A moment hierarchy for spins 1/2 on a polyhedron of 1 triangle, 6 quadrilaterals and 9 pentagons

All 22 sites have spin s = 1/2. H = Σ J Sᵢ·Sⱼ over 36 bonds:
J = 1 on the path 1–2–…–22, 1–10, 1–12, 2–5, 3–13, 3–16, 4–17, 5–9, 6–17, 7–19, 8–20, 11–20, 11–21, 14–21, 15–22, 18–22
It has 4,194,304 states and 6 site symmetries. Enclose its ground-state energy E₀.

Bounds are rounded outwards (lower ones down, upper ones up). Gaps and percentages come from the printed bounds.

Luttinger–Tisza. As a matrix, J + diag(μ) ⪰ 0 for μ = 2.29 on {1,7,15}, 2.34 on {2,6,16}, 3.6 on {3,5,17}, 3 on {4}, 2.49 on {8,10,12,14,19,22}, 2.11 on {9,13,18} and 2.88 on {11,20,21}. Then H + ½Σ μSᵢ² is a sum of squares, and E₀ ≥ −½Σ μ s(s+1) = −½(3×2.29×0.75 + 3×2.34×0.75 + 3×3.6×0.75 + 3×0.75 + 6×2.49×0.75 + 3×2.11×0.75 + 3×2.88×0.75) ≥ −21.600. With s² instead, unentangled states have ⟨H⟩ ≥ −7.200.

Or split H into solvable pieces and their symmetry images, and add up the minima. S(A) sums the spins on the sites A:
  0.5 S₃·S(2,4,13,16) ≥ −0.5×(1/2)×(2 + 1) = −0.75; likewise S₅·S(2,4,6,9) and S₁₇·S(4,6,16,18)
  0.5 S₁₁·S(10,12,20,21) ≥ −0.5×(1/2)×(2 + 1) = −0.75; likewise S₂₀·S(8,11,19,21) and S₂₁·S(11,14,20,22)
  0.5 S₁·S(2,10,12) ≥ −0.5×(1/2)×(3/2 + 1) = −0.625; likewise S₇·S(6,8,19) and S₁₅·S(14,16,22)
  0.5 S₂·S(1,3,5) ≥ −0.5×(1/2)×(3/2 + 1) = −0.625; likewise S₆·S(5,7,17) and S₁₆·S(3,15,17)
  0.5 S₄·S(3,5,17) ≥ −0.5×(1/2)×(3/2 + 1) = −0.625
  0.5 S₈·S(7,9,20) ≥ −0.5×(1/2)×(3/2 + 1) = −0.625 [6 images]
  0.5 S₉·S(5,8,10) ≥ −0.5×(1/2)×(3/2 + 1) = −0.625; likewise S₁₃·S(3,12,14) and S₁₈·S(17,19,22)
Pairs in several pieces get their full J: 2×0.5 = 1 on 1–2, 1–10, 2–3, 3–4, 3–13, 8–9, 8–20, 11–20 (and pairs equivalent by symmetry). So E₀ ≥ −3×0.75 − 3×0.75 − 3×0.625 − 3×0.625 − 0.625 − 6×0.625 − 3×0.625 = −14.5. Luttinger–Tisza's optimum would make 0.5 S₃·S(2,4,13,16) ≈ −1.35, below its minimum.

Singlets on 1–2, 3–16, 4–5, 6–17, 7–8, 9–10, 11–12, 13–14, 15–22, 18–19, 20–21 give E₀ ≤ −11×0.75 = −8.25.

Matrix-product states of spin 0 keeping 10, 30, 100 and 300 multiplets (7 s) certify E₀ ≤ −11.184, −11.376, −11.409 and −11.410. From below, minimize ⟨H⟩ over moments that obey ⟨O†O⟩ ≥ 0 for O in a growing span of operators, and two commutator conditions that any ground state meets. Quadratics are Sᵢ·Sⱼ, Sᵢ×Sⱼ and the symmetric traceless tensors SᵢᵃSⱼᵇ. Gaps are relative to the best trial energy, −11.410:
  the identity and the 22 spins, which is Luttinger–Tisza with the best μ (50 moments, <0.1 s): E₀ ≥ −21.558, gap 89%
  + quadratics on the 36 bonds (339 moments, 0.2 s): E₀ ≥ −12.888, gap 13%
  + ⟨[H, Sᵢ·Sⱼ×Sₖ]⟩ = 0 on connected sites, where it needs no new moments (339 moments, 0.2 s): no equation qualifies yet, so no gain
  + ⟨[O†, [H, O]]⟩ ≥ 0 on bonds (359 moments, 0.4 s): E₀ ≥ −12.658, gap 11%
So −0.5754 ≤ E₀/22 ≤ −0.5186. Entanglement gains at least −7.2 + 11.41 = 4.21, and the enclosure's width, 1.248, is 30% of that.

The quadratics gain 8.67 in reaching −12.888. That bound barely changes without Sᵢ·Sⱼ, falls to −14.562 (19% of the gain lost) without Sᵢ×Sⱼ and barely changes without the tensors.

Uncertified mean ⟨Sᵢ·Sⱼ⟩ in the last relaxation (trial state in brackets), for 45 of the 231 pairs:
  distance 1: −0.372 (−0.293) on 3 pairs like 1–2, −0.370 (−0.357) on 6 pairs like 1–10, −0.348 (−0.375) on 6 pairs like 2–3, −0.388 (−0.388) on 3 pairs like 3–4, −0.293 (−0.057) on 3 pairs like 3–13, −0.368 (−0.378) on 6 pairs like 8–9, −0.395 (−0.329) on 6 pairs like 8–20
  distance 2: 0.066 (0.109) on 6 pairs like 1–3
  distance 3: −0.089 (−0.096) on 3 pairs like 1–4
  distance 4: −0.016 (0.073) on 3 pairs like 1–7
The pieces' gap of 27% arises as the trial state's unrounded correlations give 0.5 S₃·S(2,4,13,16) ≈ −0.60 against −0.75, 0.5 S₁₁·S(10,12,20,21) ≈ −0.52 against −0.75, 0.5 S₁·S(2,10,12) ≈ −0.50 against −0.625, 0.5 S₂·S(1,3,5) ≈ −0.52 against −0.625, 0.5 S₄·S(3,5,17) ≈ −0.58 against −0.625, 0.5 S₈·S(7,9,20) ≈ −0.53 against −0.625 and 0.5 S₉·S(5,8,10) ≈ −0.41 against −0.625.

With ⟨H⟩ at most the trial energy, quadratics and commutators certify that in any ground state ⟨Sᵢ·Sⱼ⟩, averaged over the 3 pairs like 3–13, is in [−0.638, 0.169], which leaves its sign open. Likewise S(S+1) ≤ 23.5, so the total spin is at most 4.